Casimir inequalities for the spin-(½, 2, ½) Heisenberg chain of linked isosceles triangles

Each cell n ∈ ℤ has spins aₙ, bₙ and cₙ of lengths ½, 2 and ½ (ħ = 1), and

H = Σₙ [4 (aₙ·bₙ + bₙ·cₙ) + 2 aₙ·cₙ + 3 cₙ·aₙ₊₁].

Bound the ground-state energy per cell, e, in exact rationals by adding angular momenta.

Bounds and percentage ranges are rounded outwards (lower ends down, upper ends up). The gap and percentages come from the printed bounds.

Averaged over n, let x = ⟨aₙ·bₙ + bₙ·cₙ⟩/2, y = ⟨aₙ·cₙ⟩ and z = ⟨cₙ·aₙ₊₁⟩, so that e = 8x + 2y + 3z. A block here is two groups of spins, with one coupling inside each and one between them. The pairs in a group of total length A add up to [A(A + 1) − Σs(s + 1)]/2, and groups of lengths A ≥ B have a scalar product in [−B(A + 1), AB]. A block's lowest level, averaged over its images under the lattice's symmetries, is a linear inequality on the means, and a linear program combines these.

Single bonds give x ≥ −3/2, y ≥ −3/4 and z ≥ −3/4, so e ≥ −12 − 3/2 − 9/4 = −63/4 = −15.75.

Blocks of three spins:
- With a₁ + c₁ of length 0 or 1, b₁·(a₁ + c₁) + 3 a₁·c₁ is at least 0 − 9/4 = −9/4 or −3 + 3/4 = −9/4, so 2x + 3y ≥ −9/4 (the last optimum had −21/4).
- c₁·(b₁ + a₂) ≥ −½×(5/2 + 1), so x + z ≥ −7/4 (was −9/4).
Then e = (11/3)x + (2/3)(2x + 3y) + 3(x + z) ≥ −11/2 − 3/2 − 21/4 = −49/4 = −12.25. An optimal point is x = −3/2, y = 1/4, z = −1/4. Such blocks of four, five or six gain nothing in x, y and z alone.

All two-group blocks of up to six among seven consecutive spins (ordered a₁, b₁, c₁, a₂, …), with 12 unknowns, stay at −49/4.

From above, take products of blocks in which two groups at full length are coupled to their least total spin. The projection theorem gives the moments, and a bond between blocks has their product. Periods of 1, 2 and 3 cells were searched.
- Single spins, repeated every two cells: point a₁, c₁, b₂ up and b₁, a₂, c₂ down. Then x = −1, y = 1/4 and z = −1/4, so e ≤ −33/4 = −8.25.
- Pairs, repeated every two cells: couple b₁ with a₁ to total spin 3/2, pointing up, so that ⟨a₁·b₁⟩ = −3/2, ⟨bᶻ₁⟩ = 9/5 and ⟨aᶻ₁⟩ = −3/10; likewise b₂ with c₂, pointing down; point a₂ up and c₁ down. Then x = (−2×3/2 − 2×9/10)/4 = −6/5, y = 3/20 and z = (−1/4 − 9/100)/2 = −17/100, so e ≤ −981/100 = −9.81.
- Up to five spins, repeated every two cells: couple b₁ with a₁ + c₁ (spin 1) to total spin 1, pointing up, so that, for example, ⟨a₁·b₁⟩ = −3/2, ⟨bᶻ₁⟩ = 3/2 and ⟨aᶻ₁⟩ = −1/4; likewise b₂ with a₂ + c₂, pointing down. Then x = −3/2, y = 1/4 and z = −1/16, so e ≤ −187/16 = −11.6875.

Numerically, locally translation-invariant density matrices on 8 spins certify e ≥ −11.924 (1 s for the best cluster tried), and a matrix-product state of bond dimension 32 certifies e ≤ −11.898 (2 s). The gap between the rational bounds −49/4 and −187/16 is 0.563, about 4.7% of |e| ≈ 11.898. By the numerical bounds, the rational lower bound's own error is 57 to 63% of that gap.

The matrix-product state has x = −1.481, y = 0.245 and z = −0.180 (uncertified). Its excess over −49/4 is the sum of each inequality's slack times its multiplier:

inequality | slack | multiplier | product
x ≥ −3/2 | 0.019 | 11/3 | 0.070
2x + 3y ≥ −9/4 | 0.023 | 2/3 | 0.015
x + z ≥ −7/4 | 0.089 | 3 | 0.267

These products, from the rounded means, add up to 0.352.

With coupling J on the z bonds, e = 8x + 2y + Jz. The inequalities above give:

J | optimal x, y, z | e ≥
0 to 20/3 | −3/2, 1/4, −1/4 | −23/2 − (1/4)J
20/3 to 16 | −1, −1/12, −3/4 | −49/6 − (3/4)J